Bosons with attraction between neighbours on the square bilayer at filling 1/2

Each site of the infinite square bilayer (one layer directly above the other) holds any number of bosons, n = b†b. A site has 4 in-plane bonds and 1 interlayer bond.
H = −Σ_in-plane K_ij − ½ Σ_interlayer K_ij − 2 Σ_in-plane n_i n_j − Σ_interlayer n_i n_j + Σ u_i, with K_ij = b_i†b_j + h.c. and u = 20n(n − 1).
Bound e, the lowest energy per site at mean density ⟨n⟩ = 1/2.

Bounds and percentage ranges are rounded outwards (lower ends down, upper ends up). Gaps and other percentages come from the printed numbers.

Anderson's bound writes H as a sum of overlapping cluster Hamiltonians h, each at least its lowest level. A chemical potential handles the density: replacing u by v = u + 5.3n shifts e by 2.65. Each h conserves N = Σ n, so small N can be diagonalized (levels at or near the minimum are rounded down, to certified floors). For the tail of large N, h is bounded by a sum of one-site floors, since ±K_ij ≤ n_i + n_j, and 2n_i n_j ≤ n_i² + n_j².
An in-plane bond has h = −K₁₂ − 2n₁n₂ + (2/9)(v₁ + v₂). On |1, 1⟩, |2, 0⟩ (symmetrized) it is [16/45, −2; −2, 506/45]. For N = 0…2 the lowest levels are 0, 0.178, −0.0002. For whole n the floor is (31/9)n² − (64/15)n ≥ 5n − 262/45 on each end, so h ≥ 5N − 524/45, which is at least 3.3555 from N = 3 on.
An interlayer bond has 1/2 times the h of an in-plane bond.
So e ≥ −2.65 + 2 × (−0.0002) + 1/2 × (−0.0001) ≥ −2.651.

For the star of bonds around a site, let h be 0.47u + 2.52n at the centre, plus the mean of 0.47u + 2.16n − 2K − 4n n_centre over its 4 in-plane neighbours, plus 0.06u + 0.26n − 0.25K − 0.5n n_centre for its interlayer neighbour. For N = 0…7 the lowest levels are 0, 0.069, 0.091, 0.071, 0.03, −0.0003, 0.014, 2.174. For whole n the floor is 7.15n² − 9.13n ≥ 3n − 4.98 on the centre, 1.85n² − 2.31n ≥ 3n − 3.46 on each of 4 tips and 0.95n² − 1.19n ≥ 3n − 4.58 on one tip, so h ≥ 3N − 23.4, which is at least 0.6 from N = 8 on. The stars add up to H with u replaced by u + 4.94n, so e ≥ −2.47 − 0.0003 ≥ −2.471.

Trial states bound e from above. The best Gutzwiller product of one-site states that was found has probabilities P(0), P(1), … ≈ 0.504, 0.493, 0.003, <0.001, … with |⟨b⟩| = 0.56. From its unrounded amplitudes, on-site energy 0.134, neighbours' interaction −1.125 and hopping −1.3906 give e ≤ −2.381. Products of clusters of 2 sites, holding 1/4 of the in-plane bonds, give −2.384. Those of 4 sites, holding 1/2 of the in-plane bonds, give −2.387.

In the table, a cluster's bonds first have equal weights within a class, each with its share of its ends. Then each u, n, K_ij and n_i n_j gets its own weight. The chemical potential is optimized for every entry. Sectors up to the listed N are certified one by one, on symmetric states, which hold the lowest level by Perron–Frobenius. A double star is a bond and every bond that touches it. Gaps from the reweighted bounds to −2.387 are relative to T = 1.39, the size of the hopping energy in the cluster product.
clusters | sites | N ≤ | states in the largest sector | e ≥ (equal) | e ≥ (reweighted) | gap | seconds
bonds | 2, 2 | 24 | 13 | −2.651 | −2.651 | 19% | 0.3
4-rings | 4, 4 | 6 | 24 | −2.511 | −2.484 | 7.0% | 0.2
stars | 6 | 9 | 233 | −2.471 | −2.471 | 6.0% | 0.3
double stars | 10, 10 | 14 | 37649 | −2.462 | −2.451 | 4.6% | 47

Once averaged over the lattice's symmetries, a state has the same ⟨n⟩, ⟨u⟩ and ⟨K⟩ throughout each class, and reweighting exploits that. The optimum of the equally weighted double stars has these uncertified averages (leaving out a cluster whose bonds' best weights are nearly 0, where any missing share lies):
part | averages | its best share of the class's u or K
α: 2 sites of degree 5 | ⟨n⟩ = 0.09, ⟨u⟩ = 0.026 | 0.60
β: 6 sites of degree 1 | ⟨n⟩ = 0.09, ⟨u⟩ = 0.036 | 0.34
γ: 2 sites of degree 1 | ⟨n⟩ = 0.09, ⟨u⟩ = 0.032 | 0.06
1 in-plane bond α–α | ⟨K⟩ = 0.04 | 0.28
6 in-plane bonds α–β | ⟨K⟩ = 0.05 | 0.72
2 interlayer bonds α–γ | ⟨K⟩ = 0.05 | 0.99
After reweighting, ⟨u⟩ = 0.173 on sites, ⟨K⟩ = 0.39 on in-plane bonds and ⟨K⟩ = 0.38 on interlayer bonds. Leaving the weights of n, of u or of the bonds unoptimized gives −2.452, −2.453 or −2.458. With all weights free, also making equivalent sites agree on every P(n) up to n = 4 adds nothing visible. Thus −2.451 ≤ e ≤ −2.387, and the Gutzwiller bound is too high by 0.43% to 5.1% of T.

With the hopping scaled by s, using reweighted stars:
s | e ≥ | Gutzwiller e ≤ | its largest |⟨b⟩|
1/4 | −2.261 | −1.414 | 0.51
1/2 | −2.295 | −1.719 | 0.53
3/4 | −2.356 | −2.042 | 0.54
5/4 | −2.813 | −2.737 | 0.57
3/2 | −3.239 | −3.109 | 0.58
2 | −4.127 | −3.899 | 0.60
As e is concave in s, the true hopping energy at s = 1 is at least (−3.239 + 2.387)/0.5 = −1.704 and at most (−2.387 + 2.295)/0.5 = −0.184.